Gap of a frustration-free condensate with 3 modes

N bosons with annihilators a, b, c have the Hamiltonian H/N, where H = 2B₁†B₁ + B₂†B₂ + B₃†B₃ and
B₁ = a² − 4b²
B₂ = ab − 2b²
B₃ = ac − 2bc
Bound the least nonzero level Δ as N → ∞.

All bounds are rounded outwards (lower ones down, upper ones up).

H is a sum of positive terms hᵢⱼ, one for each pair of particles. On monomials in the creation operators it acts by differentiation, and is an integer matrix. It conserves n(c). Two particles: H = [[4,0,−16], [0,1,−4], [−16,−2,72]] on a²,ab,b²; H = [[1,−2], [−2,4]] on ac,bc; and H = 0 on any other pair. So a pair term has norm at most 75.679.

Upper bounds. A condensate φ on which every B vanishes has zero energy. Move one boson to an eigenvector of the weighted sum of ∇B∇Bᵀ/|φ|². That state is an eigenstate of H/N up to an error of order 1/√N, so each nonzero eigenvalue x is at least Δ. A search for condensates with low x gave these examples. By amplitudes a:b:c,
0:0:1 has [[1,−2,0], [−2,4,0], [0,0,0]], x²(x − 5) = 0, so Δ ≤ 5.
2:1:0 has [[33,−66,0], [−66,132,0], [0,0,0]]/5, x²(x − 33) = 0, so Δ ≤ 33.
2:1:6 has [[69,−138,0], [−138,276,0], [0,0,0]]/41, x²(41x − 345) = 0, so Δ ≤ 345/41.
2:1:1 has [[17,−34,0], [−34,68,0], [0,0,0]]/3, x²(3x − 85) = 0, so Δ ≤ 85/3.
2:1:2 has [[37,−74,0], [−74,148,0], [0,0,0]]/9, x²(9x − 185) = 0, so Δ ≤ 185/9.

Lower bounds. H² sums products of pair terms that coincide (≥ 0), share one particle (T) or are disjoint (R ≥ 0). If T + tR ≥ κH for n particles and some fixed t, averaging over the n-subsets of N particles gives T + tR(n − 3)/(N − 3) ≥ κH(N − 2)/(n − 2). For large N the left side is at most H², so Δ ≥ κ/(n − 2). For n = 3, κ is the least generalized eigenvalue away from the zero mode. On the classes of connected states on which H acts:
a³,a²b,ab²,b³: H = [[12,0,−16,0], [0,6,−4,−48], [−48,−4,74,−12], [0,−16,−4,216]], T = [[96,0,−160,192], [0,530,100,−6960], [−480,100,842,−2412], [192,−2320,−804,31128]], 11κ³ − 1724κ² + 20009κ − 24520 = 0, κ = 1.391
a²c,abc,b²c: H = [[6,−2,−16], [−4,6,−8], [−16,−4,80]], T = [[18,18,−144], [36,42,−312], [−144,−156,1200]], 7κ² − 126κ + 27 = 0, κ = (63 − 6√105)/7
ac²,bc²: H = [[2,−4], [−4,8]], T = [[10,−20], [−20,40]], κ = 5
So Δ ≥ 0.216.
For n = 4, t = 1, κ is the least generalized eigenvalue away from the zero mode. On the classes of connected states on which H acts:
a⁴,a³b,a²b²,ab³,b⁴: H = [[24,0,−16,0,0], [0,15,−4,−48,0], [−96,−6,80,−12,−96], [0,−48,−8,219,−24], [0,0,−16,−6,432]], T + R = [[480,0,−448,192,1536], [0,1710,168,−7536,1536], [−2688,252,3836,−1944,−41568], [768,−7536,−1296,34134,−13104], [1536,384,−6928,−3276,155616]], κ = 4.349
a³c,a²bc,ab²c,b³c: H = [[15,−2,−16,0], [−6,12,−8,−48], [−48,−8,83,−18], [0,−16,−6,228]], T + R = [[174,20,−336,384], [60,668,−128,−7728], [−1008,−128,2318,−4308], [384,−2576,−1436,36456]], 186κ³ − 35907κ² + 1000764κ − 3559228 = 0, κ = 4.166
a²c²,abc²,b²c²: H = [[8,−4,−16], [−8,11,−12], [−16,−6,88]], T + R = [[60,8,−272], [16,166,−728], [−272,−364,2544]], 14κ² − 529κ + 2458 = 0, κ = 5.426
ac³,bc³: H = [[3,−6], [−6,12]], T + R = [[30,−60], [−60,120]], κ = 10
So Δ ≥ 2.08.

Lower bounds on Δ as n grows. Knabe's version uses only the n-particle gap ε and the pair term's norm, and the other columns are κ/(n − 2):
n | largest matrix | gap ε of H ≥ | Knabe (ε − 75.679)/(n − 2) | t = 0 | t = 1 | t = 100 | seconds
3 | 4 | 3.549 | none | 0.216 | 0.216 | 0.216 | 0.03
4 | 5 | 6.801 | none | 1.35 | 2.08 | 5 | 0.03
5 | 6 | 11.14 | none | 1.64 | 2.88 | 5 | 0.04
7 | 8 | 23.16 | none | 1.81 | 4.17 | 5 | 0.05
10 | 11 | 45 | none | 1.95 | 5 | 5 | 0.08
15 | 16 | 70 | none | 2.06 | 5 | 5 | 0.1
25 | 26 | 120 | 1.927 | 2.14 | 5 | 5 | 0.2

So Δ = 5 exactly. A worst state (uncertified) at n = 25, t = 100 has mean composition 1:3:96%, against 0:0:100% for the best condensate above.